Moment hierarchy for a Kitaev–Γ-type model on the square-octagon lattice, K = (1, 1), Γ = 0.5

Spins 1/2 with Pauli matrices σ = (X, Y, Z) sit on the infinite square-octagon lattice (4.8²). Its 2D cell has four sites (A1 to A4), and A3(0,−1) is A3 shifted by (0,−1) cells. Each cell's six bonds form two symmetry classes:
class 1, K₁ = 1: x-bonds A1–A2, A3–A4; y-bonds A1–A4, A2–A3 (making squares)
class 2, K₂ = 1: z-bonds A1–A3(0,−1), A2–A4(1,0) (making dimers)
H = Σ K σᵞᵢσᵞⱼ + Γ Σ (σᵅᵢσᵝⱼ + σᵝᵢσᵅⱼ) counts each bond once, with Γ = 0.5. Here γ is the bond's own axis, and α and β are the other two. Bound the ground-state energy per site, e.

Bounds and proved ranges are rounded outwards (lower ends down, upper ends up). Gaps and percentages come from the printed numbers.

Let k₁, k₂ be the means of ⟨σᵞσᵞ⟩ over each class and g₁, g₂ those of ⟨σᵅσᵝ + σᵝσᵅ⟩ over each class. Then e = k₁ + 0.5 k₂ + 0.5 g₁ + 0.25 g₂. A symmetry that permutes the bonds' axes permutes X, Y and Z with them, by a rotation that includes time reversal if the permutation is odd. One bond is diagonal in Bell states, with levels −1, −1, 0, 2. Term by term, e ≥ −(3/2) × 1 = −1.5000.

Any state bounds e from above. These repeat a unit along the given cell vectors, perhaps with commuting or disjoint gates on top, so that interval arithmetic can evaluate them on the infinite lattice.
optimized unit | repeated by | e ≤
eight unentangled spins | (1,1) (1,−1) | −1 + 10⁻⁶
eight spins with 12 commuting gates exp(−iθSᶻSᶻ), one a bond, in local axes | (1,1) (1,−1) | −1.0305
one 16-site and one 8-site cluster | (2,0) (1,−3) | −1.0287
one 16-site cluster joined by three 4-site gates | (2,0) (0,2) | −1.0350

The matrix ⟨P†Q⟩ over any list of operators is positive semidefinite in every state. A ground state averaged over symmetries keeps its energy, so entries can be equated under translations and 8 point operations, and many vanish or coincide by spin symmetries and time reversal. Optimizing over the remaining entries, or moments, is a semidefinite program, whose dual certificate is verified in interval arithmetic. The list is centred on A1, with 1 included, and reach is the sum of an operator's sites' distances from the centre, in bonds. For example, with A1, A2, A4, A3(0,−1) as sites 0 to 3, the matrix's real part includes
P \ Q | X₀ | X₁ | Y₃ | iZ₀Y₂ | iZ₀Z₁
X₀ | 1 | k₁ | (1/2)g₂ | k₁ | (1/2)g₁
X₁ | k₁ | 1 | ⟨X₁Y₃⟩ | 0 | (1/2)g₁
Y₃ | (1/2)g₂ | ⟨X₁Y₃⟩ | 1 | 0 | 0
iZ₀Y₂ | k₁ | 0 | 0 | 1 | ⟨Z₁Y₂⟩
iZ₀Z₁ | (1/2)g₁ | (1/2)g₁ | 0 | ⟨Z₁Y₂⟩ | 1

rung | operators added (how many) | moments | e ≥ | relative gap to −1.0350 | uncertified k₁, k₂, g₁, g₂ | seconds
1 | X, Y, Z to reach 1 (12); H's own bond strings to reach 1 (9) | 23 | −1.1387 | 10% | −0.56, −0.56, −0.39, −0.39 | <0.1
2 | X, Y, Z to reach 2 (27); H's own bond strings to reach 3 (27) | 145 | −1.1387 | 10% | −0.56, −0.56, −0.39, −0.39 | <0.1
3 | other Pauli strings on bonds to reach 1 (18) | 242 | −1.0686 | 3.2% | −0.49, −0.48, −0.44, −0.48 | 0.1
4 | products of spins two steps apart to reach 2 (72) | 842 | −1.0577 | 2.2% | −0.47, −0.46, −0.46, −0.48 | 0.5
5 | three-spin products to reach 2 (81) | 842 | −1.0493 | 1.4% | −0.46, −0.45, −0.47, −0.49 | 1
6 | X, Y, Z to reach 3 (51); H's own bond strings to reach 5 (54); other Pauli strings on bonds to reach 3 (54); three-spin products to reach 4 (270) | 4807 | −1.0419 | 0.67% | −0.44, −0.43, −0.51, −0.52 | 39
Three-spin products live on connected triples.

Starting from rung 5's −1.0493, each group of operators is either dropped or extended by one shell, and the extensions' gains were used to choose rung 6:
operators | e ≥ if dropped | next reach (how many) | moments | e ≥ if extended
X, Y, Z | −1.0505 | 3 (51) | 1653 | −1.0477
H's own bond strings | −1.0527 | 5 (54) | 1592 | −1.0476
other Pauli strings on bonds | −1.0504 | 3 (54) | 1710 | −1.0471
products of spins two steps apart | −1.0578 | not run | – | –
three-spin products | −1.0577 | 3 (243) | 1710 | −1.0439
Of the extensions that were run, that of three-spin products gains most, 0.0054 or 38% of that rung's gap. Adding other Pauli strings on bonds gained 0.0701 at first, but only 0.0011 of that is lost by dropping them now.

Rung 6 raises the −1.5000 found by hand to −1.0419, with a separate certificate that isn't printed. So −1.0419 ≤ e ≤ −1.0350, which is 0.0350 to 0.0419 below the unentangled state's −1. Diagonalizing 16 sites with periods (2,0) (0,2) gives an uncertified −1.0373. Minimizing and maximizing a mean under rung 5 and e ≤ −1.0350 bounds it too.
symmetry-averaged mean | rung 6, uncertified | best trial state | proved range
k₁ | −0.440 | −0.419 | −0.558 to −0.358
k₂ | −0.429 | −0.408 | −0.611 to −0.278
g₁ | −0.512 | −0.548 | not run
g₂ | −0.525 | −0.553 | −0.692 to −0.299

At other values of Γ, rung 5 and a state with commuting gates, its repeating unit and angles chosen afresh for each row, give these bounds, beside the rung's uncertified means:
Γ | e ≥ | e ≤ | relative gap | k₁ | k₂ | g₁ | g₂
−0.1 | −0.8728 | −0.7476 | 17% | −0.57 | −0.57 | 0.08 | 0.11
0.1 | −0.8728 | −0.7478 | 17% | −0.57 | −0.57 | −0.08 | −0.11
0.3 | −0.9321 | −0.8716 | 6.9% | −0.54 | −0.52 | −0.28 | −0.34
0.7 | −1.2132 | −1.2093 | 0.32% | −0.39 | −0.39 | −0.60 | −0.60
0.9 | −1.4012 | −1.4008 | 0.029% | −0.35 | −0.35 | −0.65 | −0.65
1.3 | −1.8086 | −1.8062 | 0.13% | −0.29 | −0.29 | −0.70 | −0.70